Temple and Schur bounds for Ni₃Mn as a butterfly

Sites 1, 2, 4 are Ni²⁺ (s = 1); site 3 is Mn²⁺ (s = 5/2). H = Σ J Sᵢ·Sⱼ over 5 bonds (model values, cm⁻¹):
J = 12 on 1–4, 2–4
J = 8 on 1–2, 1–3, 2–3
Bound E(S), the lowest energy of total spin S, and find the ground state's spin.

Bounds are rounded outwards (lower ones down, upper ones up), and the squared elements w and the terms of Schur's sum are rounded up. Errors and differences come from the printed numbers.

With S(…) summing spins, H is H₀ = 8 S₁·S(3,4) + 8 S(1,3,4)·S₂ plus V = 4 S₁·S₄ + 4 S₂·S₄. If S(3,4) and S(1,3,4) have spins a and b, H₀ has Kambe's levels ε = −4 a(a+1) + 4 S(S+1) − 16. Piece by piece,
  4 S₄·S(1,2) ≥ −4×1×(2 + 1) = −12
So V ≥ −12.

By Weyl, a sector's nth level is at least its nth ε − 12; ρ is this bound for n = 2. Its first Kambe state has ⟨H⟩ = η ≥ E, where each bond of V adds J × projection factors × the dot product of the groups it joins. V's squared elements w to other states follow from 6j symbols, and only nonzero ones are listed. Temple gives E ≥ η − Σw/(ρ − η) if η < ρ. The Schur complement gives E ≥ L if L < ρ and Σ w/(ε − 12 − L) ≤ η − L.

S = 3/2, 6 multiplets: (a, b) = (7/2, 5/2) at ε = −64, (5/2, 3/2) at −36, (5/2, 5/2) at −36, (3/2, 1/2) at −16, …
  η = −64 + 4×(2/7)×(−9/2) + 4×(18/49)×(−7/2) = −520/7, between −74.2858 and −74.2857, and ρ = −48.
  To (5/2, 3/2) at −36: w = 4²×4/7 < 9.143
  To (5/2, 5/2) at −36: w = (5×4 − 2×4)²×4/147 < 3.919
  Temple: E ≥ −74.2858 − 13.062/26.2857 ≥ −74.783.
  Schur: L = −74.774 works, as 9.143/26.774 + 3.919/26.774 ≤ 0.3415 + 0.1464 = 0.4879 ≤ 0.4882.

S = 1/2, 3 multiplets: (a, b) = (5/2, 3/2) at ε = −48, (3/2, 1/2) at −28, (3/2, 3/2) at −28.
  η = −48 + 4×(4/35)×(−7/2) + 4×(4/25)×(−5/2) = −51.2, and ρ = −40.
  To (3/2, 1/2) at −28: w = 4²×7/15 < 7.467
  To (3/2, 3/2) at −28: w = (3×4 − 2×4)²×7/75 < 1.494
  Temple: E ≥ −51.2 − 8.961/11.2 ≥ −52.001.
  Schur: L = −51.95 works, as 7.467/11.95 + 1.494/11.95 ≤ 0.6249 + 0.1251 = 0.75 ≤ 0.75.

S = 5/2, 7 multiplets: (a, b) = (7/2, 5/2) at ε = −44, (7/2, 7/2) at −44, (5/2, 3/2) at −16, (5/2, 5/2) at −16, …
  η = −44 + 4×(2/7)×(−9/2) + 4×(18/49)×(−1) = −2480/49, between −50.6123 and −50.6122. The lowest ε is degenerate, so Weyl's E ≥ −56 stands.

Diagonalization certifies −74.6522 ≤ E(3/2) ≤ −74.6521. Errors from that upper end, relative to η − E ≈ −74.2857 + 74.6521 = 0.3664, with Schur and Ritz keeping the lowest Kambe states exactly:
  Weyl: ≥ −76 (368%)
  Temple: ≥ −74.783 (36%)
  1 state: ≥ −74.774 (33%), ≤ −74.2857 (100%)
  3 states: ≥ −74.6540 (0.52%), ≤ −74.6471 (1.4%)
Second-order perturbation theory, −74.2857 − 9.143/28 − 3.919/28 ≈ −74.752, is too low by 27% of η − E.

For other spins Weyl gives E(7/2) ≥ −28 from (7/2, 5/2), E(9/2) ≥ 8 from (7/2, 7/2), E(11/2) ≥ 52 from (7/2, 9/2). So S = 3/2 is lowest, by between −56 + 74.6521 = 18.6521 and −51.2 + 74.6522 = 23.4522 cm⁻¹.